The hyperfine ground state of a quantum dot with 36 nuclei

A spin 1/2, S₁, has H = Σ A S₁·I (model values, MHz) with 1 × ¹¹⁵In (I = 9/2, A = 40), 1 × ⁷¹Ga (I = 3/2, A = 12), 4 × ⁷⁵As (I = 3/2, A = 10), 6 × ⁷⁵As (I = 3/2, A = 5) and 24 × ⁷¹Ga (I = 3/2, A = 4). Bound the lowest energy E₀.

Bounds are rounded outwards (lower ones down, upper ones up), term by term in the sums for δ. Errors come from the printed bounds.

E₀ is at least the sum of the minima of H's parts, and for spins a ≤ b a dot product lies between −a(b+1) and ab. Nucleus by nucleus, E₀ ≥ −40×(1/2)×(9/2 + 1) − 12×(1/2)×(3/2 + 1) − 4×10×(1/2)×(3/2 + 1) − 6×5×(1/2)×(3/2 + 1) − 24×4×(1/2)×(3/2 + 1) = −332.5.

Call the groups' total spins S₂ to S₆. A star of bonds has no sign problem, so by Perron–Frobenius the ground state has each at its largest size, K = 9/2 for S₂, 3/2 for S₃, 4×3/2 = 6 for S₄, 6×3/2 = 9 for S₅ and 24×3/2 = 36 for S₆. Lieb–Mattis gives its total spin, S = |9/2 + 3/2 + 6 + 9 + 36 − 1/2| = 113/2. The collinear state gives E₀ ≤ −(1/2)×(40×9/2 + 12×3/2 + 10×6 + 5×9 + 4×36) = −223.5, and group by group E₀ ≥ −40×(1/2)×(9/2 + 1) − 12×(1/2)×(3/2 + 1) − 10×(1/2)×(6 + 1) − 5×(1/2)×(9 + 1) − 4×(1/2)×(36 + 1) = −259.

Slice the couplings into nested layers, each with one coupling to a sum of spins S(…):
  28 S₁·S₂ ≥ −28×(1/2)×(9/2 + 1) = −77
  2 S₁·S(2,3) ≥ −2×(1/2)×(6 + 1) = −7
  5 S₁·S(2,3,4) ≥ −5×(1/2)×(12 + 1) = −32.5
  S₁·S(2,3,4,5) ≥ −1×(1/2)×(21 + 1) = −11
  4 S₁·S(2…6) ≥ −4×(1/2)×(57 + 1) = −116
So E₀ ≥ −243.5.

For spin 1/2 and A > 0 the ground state has every group up and the central spin down, mixed with single flip-flops. Its energy is −ΣAK/2 − δ, where the secular equation reads δ = Σ A²K/(2ΣAK + 2δ − A). Here 2ΣAK = 894 and A²K = 40²×9/2 = 7200, 12²×3/2 = 216, 10²×6 = 600, 5²×9 = 225, 4²×36 = 576. The right side falls with δ, so upper and lower bounds alternate, starting from half the largest A:
  δ ≤ 20 gives δ ≥ 7200/894 + 216/922 + 600/924 + 225/929 + 576/930 ≥ 8.053 + 0.234 + 0.649 + 0.242 + 0.619 = 9.797
  δ ≥ 9.797 gives δ ≤ 7200/873.594 + 216/901.594 + 600/903.594 + 225/908.594 + 576/909.594 ≤ 8.25 + 0.24 + 0.67 + 0.25 + 0.64 = 10.05
  δ ≤ 10.05 gives δ ≥ 7200/874.1 + 216/902.1 + 600/904.1 + 225/909.1 + 576/910.1 ≥ 8.237 + 0.239 + 0.663 + 0.247 + 0.632 = 10.018
  δ ≥ 10.018 gives δ ≤ 7200/874.036 + 216/902.036 + 600/904.036 + 225/909.036 + 576/910.036 ≤ 8.238 + 0.24 + 0.664 + 0.248 + 0.633 = 10.023
So E₀ ≥ −(894/4 + 10.023) = −233.523, and E₀ ≤ −233.518.

From above, couple spins of sizes a and b to c (a ⊗ b → c), step by step. In a coupled state Sᵢ acts as gᵢS(X) (projection theorem), with g = 1 at first. Joining X to Y adds the energy G times the product S(X)·S(Y), where G = Σ A gᵢgⱼ over the bonds between them:
  Align S(2…6) to 57: g = 1/38 for spin 3/2, 3/38 for spin 9/2, 2/19 for spin 6, 3/19 for spin 9 and 12/19 for spin 36.
  S₁ with S(2…6), 1/2 ⊗ 57 → 113/2: product (3248.75 − 0.75 − 3306)/2 = −29, G = 40×(3/38) + 12×(1/38) + 10×(2/19) + 5×(3/19) + 4×(12/19) = 149/19, energy −4321/19.
So E₀ ≤ −4321/19, with S = 113/2.

Diagonalizing 6 states certifies −233.5212 ≤ E₀ ≤ −233.5211 MHz. Measured from the upper end, and relative to the 10.0211 that it gains below the collinear state, the errors are 988% for nuclei, 254% for groups, 99.6% for layers, 0.019% for δ's lower bound on E₀ and 61% for the coupled state. At total Sᶻ = 113/2, ⟨Sᶻ⟩ ≈ −0.478 for S₁, 4.482 for S₂, 1.499 for S₃, 5.999 for S₄, 8.999 for S₅ and 35.999 for S₆.